The one-dimensional exponential model of He₂

Four electrons on a continuous line repel by w(r) = exp(−r/2), in atomic units. Fixed nuclei of charges 2 and 2 at x = −1 and 1 attract each with v(x) = −2 exp(−|x + 1|/2) − 2 exp(−|x − 1|/2). E is the lowest singlet. Nuclear repulsion is not included.

Bounds, including those on v and orbital energies, are rounded outwards (lower ones down, upper ones up). Gaps come from the printed numbers.

Cutting the line at ±11 with Neumann conditions can only lower E, and v ≥ −0.019 outside. With one, two, three or four electrons out there, their repulsion dropped and the rest bounded as below, the energy is at least −4.797 − 0.019 = −4.816, −3.970 − 2 × 0.019 = −4.008, −2.286 − 3 × 0.019 = −2.343 or −4 × 0.019 = −0.076. So a lower bound for |x| < 11 holds on the whole line, up to −4.816.

At the nuclei, v(1) = −2 exp(−1) − 2 = −2.736. Inside the cuts, orbitals 1 to 6 have energies of at least −2.286, −1.698, −1.003, −0.609, −0.307, −0.129. Dropping w gives E ≥ −2 × 2.286 − 2 × 1.698 = −7.968.

A preliminary trial state gives E ≤ −5.18. Bazley's inequality w ≥ P[P(w + c)⁻¹P]⁻¹P − c holds for any projection P and shift c > 0. If P keeps the orbital products with energy under the cutoff −5.18 + 6c, all others stay at or above −5.18, and a finite matrix gives the bound. Projected singly, the pairs in the orbitals (1,1,2,2), even or odd under exchange, would trade means for harmonic means:
pair | number | ⟨w⟩ | 1/⟨1/(w + 0.02)⟩ − 0.02
(1,1) even | 1 | 0.635 | 0.550
(1,2) odd | 3 | 0.532 − 0.135 ≈ 0.397 | 0.336
(1,2) even | 1 | 0.532 + 0.135 ≈ 0.667 | 0.585
(2,2) even | 1 | 0.507 | 0.354
First order is about −7.968 + 0.635 + 3 × 0.397 + 0.667 + 0.507 ≈ −4.968. The cutoff −5.06 keeps 46 singlets and gives −5.227. The best trial state's main configurations in the first eight orbitals have these uncertified weights.
orbitals | energy | in that matrix's lowest state | in the best trial state
(1,1,2,2) | −2 × 2.286 − 2 × 1.698 = −7.968 | 0.7878 | 0.7734
(1,1,2,4) | −2 × 2.286 − 1.698 − 0.609 = −6.879 | 0.1360 | 0.1458
(1,2,2,3) | −2.286 − 2 × 1.698 − 1.003 = −6.685 | 0.0637 | 0.0639
(1,1,3,3) | −2 × 2.286 − 2 × 1.003 = −6.578 | 0.0087 | 0.0103
(1,2,3,4) | −2.286 − 1.698 − 1.003 − 0.609 = −5.596 | 0.0017 | 0.0022
(1,1,4,4) | −2 × 2.286 − 2 × 0.609 = −5.790 | 0.0010 | 0.0016
(1,2,3,6) | −2.286 − 1.698 − 1.003 − 0.129 = −5.116 | 0.0001 | 0.0003
all others | – | 0.0010 | 0.0025

Rayleigh–Ritz with walls at ±11 gives upper bounds, and gaps are relative to w's effect, 2.78.
c | cutoff | Neumann states | lower | upper | gap | time
0.02 | −5.06 | 46 | −5.227 | −5.185 | 1.5% | 60 ms
0.15 | −4.28 | 122 | −5.207 | −5.188 | 0.68% | 80 ms
0.3 | −3.38 | 296 | −5.1995 | −5.1900 | 0.34% | 0.14 s
0.5 | −2.18 | 800 | −5.1955 | −5.1906 | 0.18% | 0.47 s
So −5.1955 ≤ E ≤ −5.1906. Removing electrons in turn (the least spin is lowest, by Lieb–Mattis) leaves He₂⁺ in [−4.7956, −4.7943], costing 0.3950 to 0.4012, then He₂²⁺ in [−3.96970, −3.96967], costing 0.82460 to 0.82593, then He₂³⁺ in [−2.28517, −2.28516], costing 1.68450 to 1.68454.

Moving the two nuclei gives:
distance | nuclear repulsion | that plus E
1 | 4w(1) = 2.4261 | [−3.2185, −3.2129]
1.5 | 4w(1.5) = 1.8895 | [−3.5387, −3.5286]
2 | 4w(2) = 1.47152 | [−3.7240, −3.7190]
2.5 | 4w(2.5) = 1.1460 | [−3.8345, −3.8257]
3.5 | 4w(3.5) = 0.6951 | [−3.9199, −3.9111]
The total falls at each step outwards.